How much charge puts LiH³⁺'s 2pπ level at −2?

An electron in ℝ³ has H = −½Δ − λ(3/r_A + 1/r_B) in atomic units, with A and B fixed 1.5 apart. 2pπ is the lowest level with axial angular momentum 1. We enclose the coupling λ at which its energy is −2.

Bounds are rounded outwards (lower ones down, upper ones up), and the denominator ⟨P·WP⟩ is rounded down. Gaps come from the printed bounds.

Put ξ = (r_A+r_B)/1.5, η = (r_B−r_A)/1.5 and ψ = (x+iy)e^(−1.5ξ)P(ξ,η), with AB along z. Times 2r_Ar_B, the equation becomes LP = λWP, with W = 6ξ + 3η ≥ 3 and
LP = −(ξ²−1)(P_ξξ − 3P_ξ) − 4ξ(P_ξ − 1.5P) − (1−η²)(P_ηη − 2.25P) + 4ηP_η.
L is symmetric for the weight [(ξ²−1)(1−η²)]e^(−3ξ), under which ξ and η are independent, with ⟨ξ⟩ = 7/4, ⟨ξ²⟩ = 10/3, ⟨ξ³⟩ = 251/36, ⟨ξ⁴⟩ = 145/9, ⟨η²⟩ = 1/5, ⟨η⁴⟩ = 3/35, ⟨η⁶⟩ = 1/21, ⟨η⁸⟩ = 1/33 and ⟨η¹⁰⟩ = 3/143.

λ is the lowest eigenvalue of this problem, and Temple's bound needs a floor ρ under the second. The values of 1/λ are the eigenvalues of the attraction relative to −½Δ + 2. For one charge Z they are (1/2)Z times 1/2 (once), 1/3, 1/4, …, from hydrogen's levels at m = 1. By Weyl's inequality, the sum's second is at most A's second plus B's first. So 1/λ₂ ≤ (3/2)(1/3) + (1/2)(1/2), and ρ = 4/3 will do. Adding the two top ones already gives λ ≥ 1.

L acts as
L(1) = 2.25 + 6ξ − 2.25η²,
L(η) = 6.25η + 6ξη − 2.25η³,
L(η²) = −2 + 12.25η² + 6ξη² − 2.25η⁴,
L(ξ) = −3 − 1.75ξ + 9ξ² − 2.25ξη²,
L(η³) = −6η + 20.25η³ + 6ξη³ − 2.25η⁵,
so P = 14 + ξ + 13η + 8η² + 3η³ has LP = 12.5 + 82.25ξ + 63.25η + 9ξ² + 78ξη + 66.5η² + 45.75ξη² + 31.5η³ + 18ξη³ − 18η⁴ − 6.75η⁵ and WP = 84ξ + 42η + 6ξ² + 81ξη + 39η² + 48ξη² + 24η³ + 18ξη³ + 9η⁴.
Then ⟨P·LP⟩/⟨P·WP⟩ ≈ 4445.832/4011.776, the mean, is between 1.10819 and 1.1082, so λ ≤ 1.1082. The residual f = LP − 1.11WP is
12.5 − 10.99ξ + 16.63η + 2.34ξ² − 11.91ξη + 23.21η² − 7.53ξη² + 4.86η³ − 1.98ξη³ − 27.99η⁴ − 6.75η⁵.
Averaged over η, f² is about 278.93 − 458.83ξ + 260.34ξ² − 58.481ξ³ + 5.4756ξ⁴, and its exact coefficients give ⟨f²⟩ ≤ 24.3. The variance is at most ⟨f²/W⟩/⟨P·WP⟩, and W ≥ 3 puts that under 24.3/(3×4011.776) ≤ 0.00202. Temple's bound, mean − variance/(ρ − mean), is λ ≥ 1.10819 − 0.00202/(4/3 − 1.1082) ≥ 1.0992.

Goerisch's device recovers what W ≥ 3 wastes: for any polynomial w, ⟨f²/W⟩ ≤ 2⟨fw⟩ − ⟨Ww²⟩ + ⟨(f−Ww)²⟩/3. From 8.10 at w = 0, the best w of degrees (0,1) in ξ and η gives 5.05 (λ ≥ 1.10259), (1,2) gives 3.04 (λ ≥ 1.10482), (1,4) gives 2.53 (λ ≥ 1.10538), (2,6) gives 1.92 (λ ≥ 1.10606) and (4,8) gives 1.81 (λ ≥ 1.10618).

At w = 0, dropping any term but the 14 from 14 + ξ + 13η + 8η² + 3η³ leaves [0.66, 1.16] without 13η, [0.95, 1.12] without 8η², [1.091, 1.109] without ξ and [1.083, 1.110] without 3η³.

Lehmann's method maximizes Temple's bound over all P of given degrees in ξ and η, still with ρ = 4/3. The small w has the same degrees as P, and the large w, which the gap refers to, one more in ξ and two more in η. Each row raises whichever degree turns out to help more.
degrees | λ ≥ (small w) | λ ≥ (large w) | λ ≤ | gap/λ | time
(0,0) | 0.616 | 0.983 | 1.172 | 17% | 1 ms
(0,1) | 1.001 | 1.074 | 1.119 | 4.1% | 2 ms
(0,2) | 1.0830 | 1.0997 | 1.1093 | 0.87% | 3 ms
(0,3) | 1.0943 | 1.1037 | 1.1087 | 0.45% | 4 ms
(1,3) | 1.10594 | 1.10687 | 1.10744 | 0.051% | 10 ms
(1,4) | 1.10666 | 1.10713 | 1.10741 | 0.025% | 30 ms
(2,4) | 1.107273 | 1.107337 | 1.107377 | 0.0036% | 40 ms
(3,4) | 1.107335 | 1.107360 | 1.107375 | 0.0014% | 60 ms
(3,5) | 1.1073635 | 1.1073700 | 1.1073744 | 0.00040% | 90 ms

By scaling, charges 3 and 1 at the distance 1.5λ have the energy (−2)/λ². By the virial theorem, distance times energy falls as they part, so LiH³⁺ at 1.5 has 2pπ above (−2)/1.10737 ≥ −1.807.